A moment hierarchy for spins 3/2 on a triangulated polyhedron with 20 vertices

All 20 sites have spin s = 3/2. H = Σ J Sᵢ·Sⱼ over 54 bonds:
J = 1 on the path 1–2–…–20, 1–4, 1–7, 1–8, 1–12, 2–4, 2–12, 2–14, 3–5, 3–14, 3–15, 4–6, 4–7, 5–15, 5–20, 6–9, 6–20, 7–9, 8–10, 8–11, 8–12, 9–19, 9–20, 10–17, 10–19, 11–13, 11–17, 12–14, 13–16, 13–17, 14–16, 15–18, 15–20, 16–18, 17–19, 18–20
It has 1.1×10¹² states and 24 site symmetries. Enclose its ground-state energy E₀.

Bounds are rounded outwards (lower ones down, upper ones up). Gaps and percentages come from the printed bounds.

Luttinger–Tisza. As a matrix, J + diag(μ) ⪰ 0 for μ = 2.04 on {1,2,3,5,6,7,10,11,13,16,18,19}, 2.49 on {4,17} and 2.94 on {8,9,12,14,15,20}. Then H + ½Σ μSᵢ² is a sum of squares, and E₀ ≥ −½Σ μ s(s+1) = −½(12×2.04×3.75 + 2×2.49×3.75 + 6×2.94×3.75) ≥ −88.313. With s² instead, unentangled states have ⟨H⟩ ≥ −52.988.

Or split H into solvable pieces and their symmetry images, and add up the minima. S(A) sums the spins on the sites A:
  0.25 S(1,2,4)² ≥ 0.25×(1/2)×(3/2) = 0.1875 [12 images]
  0.25 S(1,2,12)² ≥ 0.25×(1/2)×(3/2) = 0.1875 [12 images]
  0.25 S(1,8,12)² ≥ 0.25×(1/2)×(3/2) = 0.1875 [12 images]
Pairs in several pieces get their full J: 2×0.5 = 1 on 1–2, 1–4, 1–8, 8–9 (and pairs equivalent by symmetry). Subtract the squares' s(s+1) terms, 27×3.75 = 101.25. So E₀ ≥ 12×0.1875 + 12×0.1875 + 12×0.1875 − 101.25 = −94.5. Luttinger–Tisza's optimum would make 0.25 S(1,8,12)² ≈ 0.06, below its minimum.

Matrix-product states of spin 2 keeping 10, 30, 100 and 300 multiplets (62 s) certify E₀ ≤ −57.879, −60.410, −62.232 and −63.690. From below, minimize ⟨H⟩ over moments that obey ⟨O†O⟩ ≥ 0 for O in a growing span of operators, and two commutator conditions that any ground state meets. Quadratics are Sᵢ·Sⱼ, Sᵢ×Sⱼ and the symmetric traceless tensors SᵢᵃSⱼᵇ (also with i = j). Gaps are relative to the best trial energy, −63.690:
  the identity and the 20 spins, which is Luttinger–Tisza with the best μ (17 moments, <0.1 s): E₀ ≥ −88.101, gap 38%
  + quadratics on the 54 bonds (274 moments, 0.2 s): E₀ ≥ −69.620, gap 9.3%
  + quadratics on 132 pairs within distance 2 (823 moments, 1 s): E₀ ≥ −68.504, gap 7.6%
  + quadratics on all 190 pairs (902 moments, 3 s): E₀ ≥ −68.095, gap 6.9%
  + ⟨[H, Sᵢ·Sⱼ×Sₖ]⟩ = 0 (902 moments, 2 s): E₀ ≥ −68.029, gap 6.8%
  + ⟨[O†, [H, O]]⟩ ≥ 0 (902 moments, 8 s): E₀ ≥ −67.641, gap 6.2%
So −3.3821 ≤ E₀/20 ≤ −3.1845. Entanglement gains at least −52.988 + 63.69 = 10.702, and the enclosure's width, 3.951, is 37% of that.

The quadratics gain 20.006 in reaching −68.095. That bound falls to −71.379 (16% of the gain lost) without Sᵢ·Sⱼ, falls to −82.910 (74% of the gain lost) without Sᵢ×Sⱼ and falls to −68.102 (under 1% of the gain lost) without the tensors.

Uncertified mean ⟨Sᵢ·Sⱼ⟩ in the last relaxation (trial state in brackets), for 126 of the 190 pairs:
  distance 1: −1.29 (−0.72) on 12 pairs like 1–2, −1.11 (−1.21) on 12 pairs like 1–4, −1.38 (−1.46) on 24 pairs like 1–8, −0.92 (−0.92) on 6 pairs like 8–9
  distance 2: 0.30 (−0.34) on 12 pairs like 1–3, 1.00 (1.89) on 6 pairs like 1–5, 1.22 (1.40) on 24 pairs like 1–9
  distance 3: −0.98 (−1.09) on 24 pairs like 1–15
  distance 4: 1.49 (1.81) on 6 pairs like 1–18
The pieces' gap of 48% arises as the trial state's unrounded correlations give 0.25 S(1,2,4)² ≈ 1.2 against 0.1875, 0.25 S(1,2,12)² ≈ 0.99 against 0.1875 and 0.25 S(1,8,12)² ≈ 0.89 against 0.1875.

With ⟨H⟩ at most the trial energy, quadratics and commutators certify that in any ground state ⟨Sᵢ·Sⱼ⟩, averaged over the 12 pairs like 1–2, is in [−2.38, 0.3], which leaves its sign open. Likewise S(S+1) ≤ 31, so the total spin is at most 5.